The ground-state spin of V₁₅ as a triangle between two hexagons

All 15 sites are V⁴⁺ (s = 1/2). H = Σ J Sᵢ·Sⱼ over 24 bonds (model values, cm⁻¹):
J = 500 on 1–2, 3–4, 5–6, 7–8, 9–10, 11–12
J = 150 on 1–3, 1–5, 3–5, 7–9, 7–11, 9–11
J = 20 on 1–6, 2–3, 2–13, 4–5, 4–14, 6–15, 7–12, 8–9, 8–13, 10–11, 10–14, 12–15
Without diagonalizing, which total spin from 1/2 to 15/2 has the least energy E(S)? M is the total Sᶻ.

Bounds are rounded outwards (lower ones down, upper ones up) unless marked “about”. Differences and the percentage come from the printed bounds.

Lieb–Mattis fails on the loop 1–2–3–1, with its 3 antiferromagnetic bonds. A best collinear state turns 2, 3, 6, 8, 9, 12, 14 down and frustrates 1–5, 2–3, 4–5, 7–11, 8–9, 10–11, for an energy −1035 + 2×95 = −845 and |M| = 1/2.

S(A) sums the spins on the sites A, and a ⊗ b → c gives the sizes of two spins and of their sum. In a coupled state Sᵢ acts as gᵢS(A) (projection theorem), with g = 1 at first. Joining A to B adds the energy K times the product S(A)·S(B), where K = Σ J gᵢgⱼ over the bonds between them:
  S₁₄ with S₁₅, 1/2 ⊗ 1/2 → 0: product (0 − 0.75 − 0.75)/2 = −0.75, K = 0, energy 0.
  S₁ with S₂, 1/2 ⊗ 1/2 → 0: product (0 − 0.75 − 0.75)/2 = −0.75, K = 500, energy −375.
  S₅ with S₆, 1/2 ⊗ 1/2 → 0: product (0 − 0.75 − 0.75)/2 = −0.75, K = 500, energy −375.
  S₁₁ with S₁₂, 1/2 ⊗ 1/2 → 0: product (0 − 0.75 − 0.75)/2 = −0.75, K = 500, energy −375.
  S₇ with S₈, 1/2 ⊗ 1/2 → 0: product (0 − 0.75 − 0.75)/2 = −0.75, K = 500, energy −375.
  S₃ with S₄, 1/2 ⊗ 1/2 → 0: product (0 − 0.75 − 0.75)/2 = −0.75, K = 500, energy −375.
  S₉ with S₁₀, 1/2 ⊗ 1/2 → 0: product (0 − 0.75 − 0.75)/2 = −0.75, K = 500, energy −375.
So min E ≤ −6×375 = −2250, with S = 1/2 carried by S₁₃. A matrix-product state certifies E(1/2) ≤ −2270.2. Any sector with a lower bound above that is out.

Split H − 490M into solvable pieces, whose minima add up to a lower bound. M′ is a piece's own M:
  460 S₁·S₂ − 460M′ is least at 1/2 ⊗ 1/2 → 0: 460×(−0.75) − 460×0 = −345; likewise S₃·S₄, S₅·S₆, S₇·S₈, S₉·S₁₀ and S₁₁·S₁₂
  20 S₂·S(1,13) − 30M′ is least at 1/2 ⊗ 1 → 1/2: 20×(−1) − 30×(1/2) = −35; likewise S₄·S(3,14), S₆·S(5,15), S₈·S(7,13), S₁₀·S(9,14) and S₁₂·S(11,15)
  10 S(1,2,3)² is least at spin 1/2: 10×0.75 = 7.5; likewise S(1,5,6)², S(3,4,5)², S(7,8,9)², S(7,11,12)² and S(9,10,11)²
  65 S(1,3,5)² is least at spin 1/2: 65×0.75 = 48.75; likewise S(7,9,11)²
Bonds in several pieces get their full J: 460 + 2×20 = 500 on 1–2; 130 + 20 = 150 on 1–3 (and bonds equivalent by symmetry). The pieces' fields total 460 + 30 = 490 on 1…12; 2×30 = 60 on 13, 14, 15. The field missing on single spins costs at most 3×430×(1/2) = 645. Subtract the squares' s(s+1) terms, 427.5. The sum is −6×345 − 6×35 + 6×7.5 + 2×48.75 − 645 − 427.5 = −3210, so at M = S, E(S) ≥ −3210 + 490S. That reaches −2270.2 at S ≈ 1.92, and excludes S ≥ 5/2.

A moment bound minimizes ⟨H⟩ requiring only ⟨O†O⟩ ≥ 0 for spin polynomials O of a given degree (at degree 3, scalars and vectors on connected sites), and that S² acts as S(S+1) in the moments used. Optimality adds two facts about a sector's lowest state: ⟨[H, Sᵢ·Sⱼ×Sₖ]⟩ = 0, and ⟨[O, [H, O]]⟩ ≥ 0 for O = Σ c Sᵢ·Sⱼ. Certified bounds on E(S) (costs are for S = 1/2):
S | multiplets | degree 1 (19 moments, <0.1 s) ≥ | degree 2 (712, 7 s) ≥ | + optimality (712, 13 s) ≥ | + degree 3 (1902, 24 s) ≥ | trial ≤
1/2 | 1430 | −2629.2 | −2270.3 | −2270.3 | −2270.3 | −2270.2
3/2 | 2002 | −2607.8 | −2270.2 | −2270.1 | −2270.1 | −2270.0
The spins not listed are already excluded.

Degree 1 removes none; degree 2 removes none; optimality removes S = 3/2. E(1/2) is enclosed to 0.1 cm⁻¹ (0.0044% of 2270.2). So the ground state has S = 1/2, as the collinear state suggests. The lowest level of another spin lies between −2270.1 + 2270.2 = 0.1 and −2270 + 2270.3 = 0.3 cm⁻¹ higher. In H − hM, no higher spin crosses before h = 0.1 cm⁻¹, about 0.11 T at g = 2 (0.9337 cm⁻¹ per tesla).

Uncertified, symmetrized ⟨Sᵢ·Sⱼ⟩ at S = 1/2 in the last relaxation (trial state in brackets), for one bond of each symmetry class: −0.74 (−0.74) on 1–2, −0.05 (−0.05) on 1–3, 0.05 (0.05) on 1–6, −0.02 (−0.02) on 2–13.